Do 5fπ and 5gπ cross in ClNa²⁷⁺?

An electron in ℝ³ has H = −½Δ − 17/r_A − 11/r_B in atomic units, with A and B fixed R apart. In ξ = (r_A+r_B)/R and η = (r_B−r_A)/R, the level 5fπ has axial angular momentum m = 1, one node in ξ and 2 nodes in η, and 5gπ has m = 1, no node in ξ and 3 nodes in η (the names are those of the united atom). Are their energies E(R) ever equal?

Bounds are rounded outwards (lower ones down, upper ones up). The column "apart by at least" and the percentage come from the printed bounds.

5fπ starts from charge 28's 5f as −392/25 − 5.585R². 3pπ, 4dπ and 5fπ never cross, so at large R they end at −289/18 (n = 3 on A), −289/32 (n = 4 on A) and −121/18 (n = 3 on B), 5fπ with parabolic numbers n₁ = 1, n₂ = 0. There it is about −121/18 − 17/R + 153/(22R²).
5gπ starts from charge 28's 5g as −392/25 − 2.877R². 2pπ, 3dπ, 4fπ and 5gπ never cross, so at large R they end at −289/8 (n = 2 on A), −289/18 (n = 3 on A), −121/8 (n = 2 on B) and −289/32 (n = 4 on A), 5gπ with parabolic numbers n₁ = 0, n₂ = 2. There it is about −289/32 − 11/R − 132/(17R²).
These series put 5fπ lower at small R and 5gπ lower at large R.

With E = −2p²/R², 2r_Ar_B(H−E) is the sum of X = −∂(ξ²−1)∂ + 1/(ξ²−1) + p²(ξ²−1) − 28Rξ on ξ > 1 and Y = −∂(1−η²)∂ + 1/(1−η²) + p²(1−η²) − 6Rη on |η| < 1. 5fπ pairs X's second eigenvalue α with Y's third β, and 5gπ the lowest with the fourth. As α + β grows with p and vanishes at the level, a level is above a trial energy exactly when its α + β > 0 there. On Laguerre and Legendre series, X and Y are diagonal plus a sum of squares. Dropping the squares beyond a cut gives exact floors under α and β, and zeroing the coefficients beyond it gives ceilings.
At R = 0.5 and p = 1.44, 5fπ has α ≤ −13.29 and β ≤ 13.19, so α + β ≤ −0.1; 5gπ has α ≥ −21.0 and β ≥ 21.1, so α + β ≥ 0.1. So 5fπ < −2(1.44/0.5)² < 5gπ.
At R = 0.8 and p = 2.35, 5fπ has α ≥ −14.5 and β ≥ 15.1, so α + β ≥ 0.6; 5gπ has α ≤ −23.4 and β ≤ 23.1, so α + β ≤ −0.3. So 5gπ < −2(2.35/0.8)² < 5fπ.
Hence they cross between 0.5 and 0.8. At 0.8, cuts at N Laguerre and L Legendre terms give:
N | L | 5gπ | 5fπ | apart by at least | time
3 | 5 | [−20.0, −17.4] | [−17.1, −16.5] | 0.3 | 5 ms
3 | 7 | [−17.67, −17.61] | [−16.88, −16.59] | 0.73 | 6 ms
4 | 7 | [−17.642, −17.625] | [−16.737, −16.735] | 0.888 | 7 ms

Bisecting [0.5, 0.8], with cuts that enclose each level to 1/30 of their difference before rounding:
R | 5fπ | 5gπ | lower | N, L (each the larger of the two levels')
0.6 | [−16.818, −16.817] | [−16.801, −16.800] | 5fπ | 5, 8
0.7 | [−16.84, −16.82] | [−17.22, −17.20] | 5gπ | 4, 7
0.65 | [−16.84, −16.83] | [−17.01, −16.99] | 5gπ | 4, 7
0.62 | [−16.829, −16.827] | [−16.878, −16.877] | 5gπ | 4, 8
0.61 | [−16.824, −16.823] | [−16.839, −16.838] | 5gπ | 5, 8
0.605 | [−16.82053, −16.82051] | [−16.81958, −16.81957] | 5fπ | 5, 9
0.608 | [−16.8224, −16.8222] | [−16.8313, −16.8310] | 5gπ | 5, 8
0.606 | [−16.8212, −16.8210] | [−16.8235, −16.8234] | 5gπ | 5, 8
A crossing lies in [0.605, 0.606], a range of 0.17%. The product RE falls as R grows, by the virial theorem, so the energy there is between 0.606×(−16.822)/0.605 ≥ −16.850 and 0.605×(−16.82)/0.606 ≤ −16.792, using long cuts for 5fπ's floor at 0.606 and its ceiling at 0.605.

There, uncertified, 5fπ has kinetic energy 17.2, ⟨ξ⟩ = 2.28 and ⟨η⟩ = −0.06 in its eigenfunctions of X and Y, and 5gπ has 19.1, 2.51 and −0.04, so the slopes differ by 1.9/0.605 ≈ 3.1. Both have m = 1, yet the non-crossing rule fails, because α is a further conserved quantity: about −13.8 for 5fπ and −21.7 for 5gπ.

Since RE falls, on a stretch [x, y] the difference 5fπ − 5gπ is at least (y × 5fπ's floor at y − x × 5gπ's ceiling at x)/y:
on [1.24, 1.5], (1.24×18.8 − 1.5×15.1)/1.5 ≥ 0.441;
on [1.09, 1.24], (1.09×18.5 − 1.24×15.8)/1.24 ≥ 0.462;
on [0.99, 1.09], (0.99×18.3 − 1.09×16.2)/1.09 ≥ 0.421;
on [0.918, 0.99], (0.918×18 − 0.99×16.4)/0.99 ≥ 0.290;
on [0.865, 0.918], (0.865×17.8 − 0.918×16.6)/0.918 ≥ 0.172;
on [0.825, 0.865], (0.825×17.7 − 0.865×16.7)/0.865 ≥ 0.181;
on [0.8, 0.825], (0.8×17.6 − 0.825×16.8)/0.825 ≥ 0.266.
That excludes a crossing from 0.8 to 1.5.